The Neumann gap of a dodecomino

· · · A ·
· · B C ·
· D E F G
H I · J K
L · · · ·

With ∂ψ/∂n = 0 on the boundary of these 12 unit squares, the continuum −∇² has λ₁ = 0. Bound λ₂. Where does the comparison with a graph lose?

Bounds are rounded outwards (lower ones down, upper ones up). Widths come from the printed bounds.

Let m be the mean of ψ on a square. Over adjacent pairs, Σ(m − m′)² ≤ ∫|∇ψ|², and the variance within the squares is at most ∫|∇ψ|²/π². Adding the variances between and within them gives 1/λ₂ ≤ 1/a + 1/π², where a is the gap of the squares' graph Laplacian.

Dropping CF and JK leaves a tree. Join every pair of squares by its path. By Cauchy–Schwarz, 12/a is at most the largest total length of the paths through one link.

link | smaller side | sizes | each side's summed distances to it | total length
DE | DHIL | 4, 8 | 6, 14 | 4×8 + 8×6 + 4×14 = 136
EF | FGJK | 4, 8 | 4, 16 | 4×8 + 8×4 + 4×16 = 128
DI | HIL | 3, 9 | 3, 22 | 3×9 + 9×3 + 3×22 = 120
BE | ABC | 3, 9 | 3, 18 | 3×9 + 9×3 + 3×18 = 108
HI | HL | 2, 10 | 1, 31 | 2×10 + 10×1 + 2×31 = 92
BC | AC | 2, 10 | 1, 27 | 2×10 + 10×1 + 2×27 = 84
FG | GK | 2, 10 | 1, 25 | 2×10 + 10×1 + 2×25 = 80
HL | L | 1, 11 | 0, 41 | 11 + 41 = 52
AC | A | 1, 11 | 0, 37 | 11 + 37 = 48
GK | K | 1, 11 | 0, 35 | 11 + 35 = 46
FJ | J | 1, 11 | 0, 27 | 11 + 27 = 38

So a ≥ 3/34 and λ₂ ≥ 0.0874. The full Laplacian has the diagonal (1, 2, 3, 2, 3, 4, 2, 2, 2, 2, 2, 1). With 0.137 taken off it, the pivots are 0.863, 1.86, 1.17, 1.86, 1.54, 1.63, 1.25, 1.86, 0.366, 0.349, −8.54, 0.0013. Only K's is negative, so a > 0.137 and λ₂ ≥ 0.135. From above, try a bilinear ψ with these corner values:

  ·   ·   ·  −9  −9   ·
  ·   ·  −5  −7  −8   ·
  ·   9   1  −6 −10 −13
 21  15   8  −7 −12 −13
 22  20  16 −12 −12 −13
 24  24   ·   ·   ·   ·

Summed from A to L, ∫|∇ψ|² = (16 + 220 + 48 + 592 + 844 + 136 + 34 + 166 + 444 + 100 + 6 + 64)/6 = 445, ∫ψ² = (2458 + 754 + 2184 + 2746 + 442 + 2824 + 5200 + 13768 + 8052 + 4204 + 5628 + 18256)/36 = 5543/3 and ∫ψ = −1/4. Without its mean, ψ gives λ₂ ≤ 0.241. On triangles of diameter h, Crouzeix–Raviart elements with Liu's correction, and conforming linear ones, give these lower and upper bounds:

h | edges | lower | upper | width/upper | time
1 | 83 | 0.167 | 0.245 | 32% | 10 ms
1/2 | 310 | 0.184 | 0.215 | 14% | 20 ms
1/4 | 1196 | 0.192 | 0.205 | 6.3% | 30 ms
1/8 | 4696 | 0.1958 | 0.2005 | 2.3% | 0.2 s (also bounding λ₃ to λ₆)

Test each step on an accurate normalized trial state, of energy 0.1980 (uncertified). Its Σ(m − m′)² is 0.138, which is 70% of that energy. Its means carry 98.6% of the norm, and their Rayleigh quotient on the graph is 0.140, against a ≈ 0.137. The largest jumps in m are 0.21 at DE, 0.16 at DI, 0.16 at EF and 0.13 at HI.